Weighted clusters for the mixed-field Ising antiferromagnet on the simple cubic lattice, g = 5, h = 0.8

Spins 1/2 with Pauli matrices X, Y, Z sit on the infinite simple cubic lattice. Its 3D cell has one site (A), and A(1,0,0) is A shifted by (1,0,0) cells. Each cell's three bonds are equivalent, with J = 1: A–A(1,0,0), A–A(0,1,0), A–A(0,0,1).
H = Σ J ZᵢZⱼ − h Σ Xᵢ − g Σ Zᵢ counts each bond once, with g = 5 and h = 0.8. Bound the ground-state energy per site, e.

Bounds are rounded outwards (lower ones down, upper ones up). Gaps and percentages come from the printed numbers.

Let z be the mean of ⟨ZZ⟩ over the bonds, x that of ⟨X⟩ over the sites and m that of ⟨Z⟩ over the sites. Then e = 3z − 0.8 x − 5m. A site's X term anticommutes with its half of its bonds plus its Z term, of norm 8. Their squares add, so e ≥ −√(0.8² + 8²) ≥ −8.0400.

Any state bounds e from above. These repeat a unit along the given cell vectors, perhaps with commuting or disjoint gates on top, so that interval arithmetic can evaluate them on the infinite lattice.
optimized unit | repeated by | e ≤
two unentangled spins | (1,1,0) (1,0,1) (0,1,1) | −3.1568
two spins with 6 commuting gates exp(−iθSᶻSᶻ), one a bond, in local axes | (1,1,0) (1,0,1) (0,1,1) | −3.1572
one 16-site cluster | (2,−2,0) (1,1,2) (1,1,−2) | −3.1571
one 16-site cluster joined by four 4-site gates | (2,−2,0) (1,1,2) (1,1,−2) | −3.1572

For Anderson's cluster bound, spread one cell's total couplings, 3 for z, −0.8 for x and −5 for m, over the matching terms in a cluster, to make an operator W. Averaged over its symmetry copies, ⟨W⟩ = e in the ground state, so e ≥ λ for its lowest eigenvalue λ. The weights can be tuned, and other terms added with weights that cancel over equivalent places, since neither changes that average. These are five of 33 clusters tried with tuned weights, each the best trade-off of bound and simplicity in its size range:
I, A with four of its six neighbours: A, A(0,1,0), A(0,−1,0), A(0,0,1), A(0,0,−1)
II, A with its six neighbours: A, A(1,0,0), A(−1,0,0), A(0,1,0), A(0,−1,0), A(0,0,1), A(0,0,−1)
III, a hexagon with two of its 20 neighbours: A, A(1,0,0), A(1,1,0), A(1,1,1), A(0,1,1), A(0,0,1), A(0,1,0), A(1,0,1)
IV, a bond with eight of its ten neighbours: A, A(1,0,0), A(0,1,0), A(0,−1,0), A(0,0,1), A(0,0,−1), A(1,1,0), A(1,−1,0), A(1,0,1), A(1,0,−1)
V, a bond with its ten neighbours: A, A(1,0,0), A(−1,0,0), A(2,0,0), A(0,1,0), A(0,−1,0), A(0,0,1), A(0,0,−1), A(1,1,0), A(1,−1,0), A(1,0,1), A(1,0,−1)

The table has certified lower bounds on e, with the number of free weights in brackets. The gap is from a row's best bound to the best trial state's energy, relative to that energy's magnitude, 3.1572.
cluster | sites | bonds | equal weights | tuned weights | added pair terms | added three-site terms | gap | seconds
I | 5 | 4 | −6.0357 | −3.1673 (2) | −3.1673 (3) | none free | 0.32% | <0.1
II | 7 | 6 | −6.6066 | −3.1603 (2) | −3.1603 (3) | none free | 0.098% | 0.4
III | 8 | 12 | −3.1591 | none free | none free | none free | 0.060% | 0.1
IV | 10 | 13 | −3.7805 | −3.1584 (4) | −3.1578 (16) | −3.1576 (72) | 0.013% | 6
V | 12 | 15 | −4.3950 | −3.1581 (7) | −3.1576 (38) | not run | 0.013% | 6
On IV, tuned weights close 99.8% of the gap from −3.7805, added pair terms 0.096% and added three-site terms 0.032%.

Number the sites of II from 1 to 7. Each row's terms share its weight evenly.
for | terms | equal weight | mean in a ground state of that W | tuned weight
z | 1–2, 1–3, 1–4, 1–5, 1–6, 1–7 | 3 | −0.994 | 3
x | 1 | −4/35 | 0.050 | −0.4
x | 2, 3, 4, 5, 6, 7 | −24/35 | 0.094 | −0.4
m | 1 | −5/7 | −0.999 | −2.5
m | 2, 3, 4, 5, 6, 7 | −30/7 | 0.996 | −2.5
Equal weights let m be −0.999 on site 1 but 0.996 on the equivalent site 2. Tuning gives these two terms the weights −2.5 and −0.42, and both means become 0.119 in a mixture of the tuned W's lowest states. With these rounded weights, interval Cholesky factorization proves W ≥ −3.1614, so e ≥ −3.1614. The table's −3.1603 comes from a separate certificate, with the weights tuned to seven decimals.

The best lower bound is the table's entry for IV with added three-site terms, whose certificate isn't printed. So −3.1576 ≤ e ≤ −3.1572. Diagonalizing 16 sites with periods (2,2,0) (2,−1,1) (1,−1,−2) gives an uncertified −3.1573.

Retuning cluster IV, without added terms, at other values of g gives these bounds, beside its uncertified means:
g | e ≥ | z | x | m
2 | −3.0600 | −0.97 | 0.15 | 0.01
3 | −3.0708 | −0.96 | 0.18 | 0.02
4 | −3.0942 | −0.92 | 0.23 | 0.04
6 | −3.4658 | 0.23 | 0.63 | 0.61
7 | −4.2361 | 0.74 | 0.48 | 0.87
9 | −6.1029 | 0.94 | 0.25 | 0.97
Used as a trial state at another g, the original ground state has energy e + (−m)(g − 5), which can't be below that row's bound. Since e ≤ −3.1572, g = 6 gives m ≤ (−3.4658 + 3.1572)/(−1) ≤ 0.309 and g = 4 gives m ≥ (−3.0942 + 3.1572)/1 ≥ 0.063.